Ground-state phase diagram of the hard-core lattice gas on the Lieb lattice

The infinite Lieb lattice consists of the integer points (x, y) with no odd coordinate (type A) or one (type B), with metric R² = x² + y². Each site has an occupation n = 0 or 1, and H = Σ V nᵢnⱼ − Σ μ nᵢ, counting each pair once, with couplings labelled by symmetry class. No two particles may form a pair of class 1 or 2.

class | R² | example | pairs per site
1 | 1 | (0,0) to (1,0), A–B | 4/3
2 | 2 | (1,0) to (0,1), B–B | 4/3
3 | 4 | (0,0) to (2,0), A–A | 2/3
3″ | 4 | (0,1) to (2,1), B–B, no site at its midpoint | 2/3

Bound the ground-state energy per site, E₀, for all real V₃, V₃″, μ_A and μ_B.

With spatial averages θ = ⟨n⟩ and P = ⟨nᵢnⱼ⟩, the energy per site is E = −(1/3)μ_A θ_A − (2/3)μ_B θ_B + (2/3)V₃P₃ + (2/3)V₃″P₃″. An inequality that holds in every state of a small cluster can be averaged over all the cluster's symmetry images. That makes it a linear constraint on these moments in any configuration, periodic or not. Below, a, b, c, … are the values on a cluster's sites, in order, and brackets give the classes of their pairs.

On the pair a (0,1), b (2,1) [types BB; in class 3″], L₁ = ⟨b(1−a)⟩ = θ_B − P₃″ ≥ 0.
On (0,0), (2,0) [types AA; in class 3], L₂ = ⟨b(1−a)⟩ = θ_A − P₃ ≥ 0.
On the square a (1,0), b (0,1), c (2,1), d (1,2) [types BBBB; ab, ac, bd, cd excluded; ad, bc in class 3″], the integer N = a+b+c+d has ⟨N⟩ = 4θ_B and ⟨N²⟩ = 4θ_B + 4P₃″, so (N−1)(N−2) ≥ 0 gives L₃ = 1 − 4θ_B + 2P₃″ ≥ 0.
On (0,0), (2,0), (0,1) [types AAB; ac excluded; ab in 3; bc in a further class 4, with R² = 5], (a−b+c)(a−b+c−1) ≥ 0 gives θ_A − P₃ − P₄ ≥ 0. On a (0,0), b (1,0), c (0,1), d (2,1), e (1,2) [types ABBBB; ab, ac, bc, bd, ce, de excluded; be, cd in 3″; ad, ae in 4], N = a+b+c+d+e has ⟨N⟩ = θ_A + 4θ_B and ⟨N²⟩ = θ_A + 4θ_B + 4P₃″ + 4P₄, so (N−1)(N−2) ≥ 0 gives 1 − θ_A − 4θ_B + 2P₃″ + 2P₄ ≥ 0. Adding these two with weights 2 and 1 cancels P₄ and leaves L₄ = 1 + θ_A − 4θ_B − 2P₃ + 2P₃″ ≥ 0.
On a (0,0), b (1,0), c (2,0), d (0,1), e (2,1), f (1,2) [types ABABBB; ab, ad, bc, bd, be, ce, df, ef excluded; ac in 3; bf, de in 3″; ae, af, cd, cf in 4], N = a+2b+c+d+e−f has ⟨N⟩ = 2θ_A + 3θ_B and ⟨N²⟩ = 2θ_A + 7θ_B + 2P₃ − 2P₃″, so (N−1)(N−2) ≥ 0 gives L₅ = 1 − 2θ_A − θ_B + P₃ − P₃″ ≥ 0.
On a (0,0), b (1,0), c (2,0), d (0,1), e (2,1), f (1,2) [types ABABBB; ab, ad, bc, bd, be, ce, df, ef excluded; ac in 3; bf, de in 3″; ae, af, cd, cf in 4], L₆ = ⟨ac(1−f) + f(1−a)(1−b)(1−c) + (1−a)(1−b)(1−c)(1−d)(1−e)⟩ = 1 − 2θ_A − 2θ_B + 2P₃ ≥ 0.

These, with the obvious P₃ ≥ 0 and P₃″ ≥ 0, enclose a polytope with 7 vertices. As E is linear, its least value at a vertex bounds E₀ from below.

vertex | k with Lₖ = 0 | θ_A | θ_B | P₃ | P₃″ | E
I | 1, 2, 4, 5 | 1 | 0 | 1 | 0 | (2V₃ − μ_A)/3
II | 1, 2, 3, 4, 5, 6 | 0 | 1/2 | 0 | 1/2 | (V₃″ − μ_B)/3
III | 1, 2 | 0 | 0 | 0 | 0 | 0
IV | 3, 4, 5, 6 | 1/2 | 1/4 | 1/4 | 0 | (V₃ − μ_A − μ_B)/6
V | 1, 5, 6 | 1/2 | 0 | 0 | 0 | −μ_A/6
VI | 2, 3, 4 | 0 | 1/4 | 0 | 0 | −μ_B/6
VII | 3, 6 | 1/4 | 1/4 | 0 | 0 | (−μ_A − 2μ_B)/12

Periodic structures realize these:
I: particles on type A and vacancies on type B.
II: particles only where y ≡ 1 mod 2 (3-site cell).
III: the empty lattice.
IV: particles only where 2x + y ≡ 0 mod 4 (6-site cell).
V: particles only where x + y ≡ 0 mod 4 (6-site √2×√2 cell).
VI: particles only at (0,1), with periods (2,2), (2,−2) (6-site √2×√2 cell).
VII: particles only at (0,0), (1,2), (3,2), with periods (4,0), (0,4) (12-site 2×2 cell).

As all 7 are realized, the bound is always exact. A realized vertex is a ground state wherever no adjacent vertex (in brackets) is lower, for example:
V: 4V₃ ≥ μ_A (I), 2V₃″ + μ_A ≥ 2μ_B (II), μ_A ≥ 0 (III), V₃ ≥ μ_B (IV), μ_A ≥ 2μ_B (VII).
VI: 4V₃ + μ_B ≥ 2μ_A (I), 2V₃″ ≥ μ_B (II), μ_B ≥ 0 (III), V₃ ≥ μ_A (IV), μ_A ≤ 0 (VII).
VII: 4V₃″ + μ_A ≥ 2μ_B (II), 2V₃ ≥ μ_A (IV), 2μ_B ≥ μ_A (V), μ_A ≥ 0 (VI).

The last table starts from the box in which each moment has its own range, and admits the Lₖ by cluster size. It counts the region's vertices and those that a structure realizes. The searches whose results were kept took 0.2 s, with candidate clusters and inequalities already listed.

inequalities | vertices | realized | relative volume
none | 16 | 2 | 205
up to 2 sites | 9 | 2 | 51.2
up to 4 sites | 9 | 4 | 6.40
up to 5 sites | 9 | 4 | 4.80
up to 6 sites | 7 | 7 | 1.00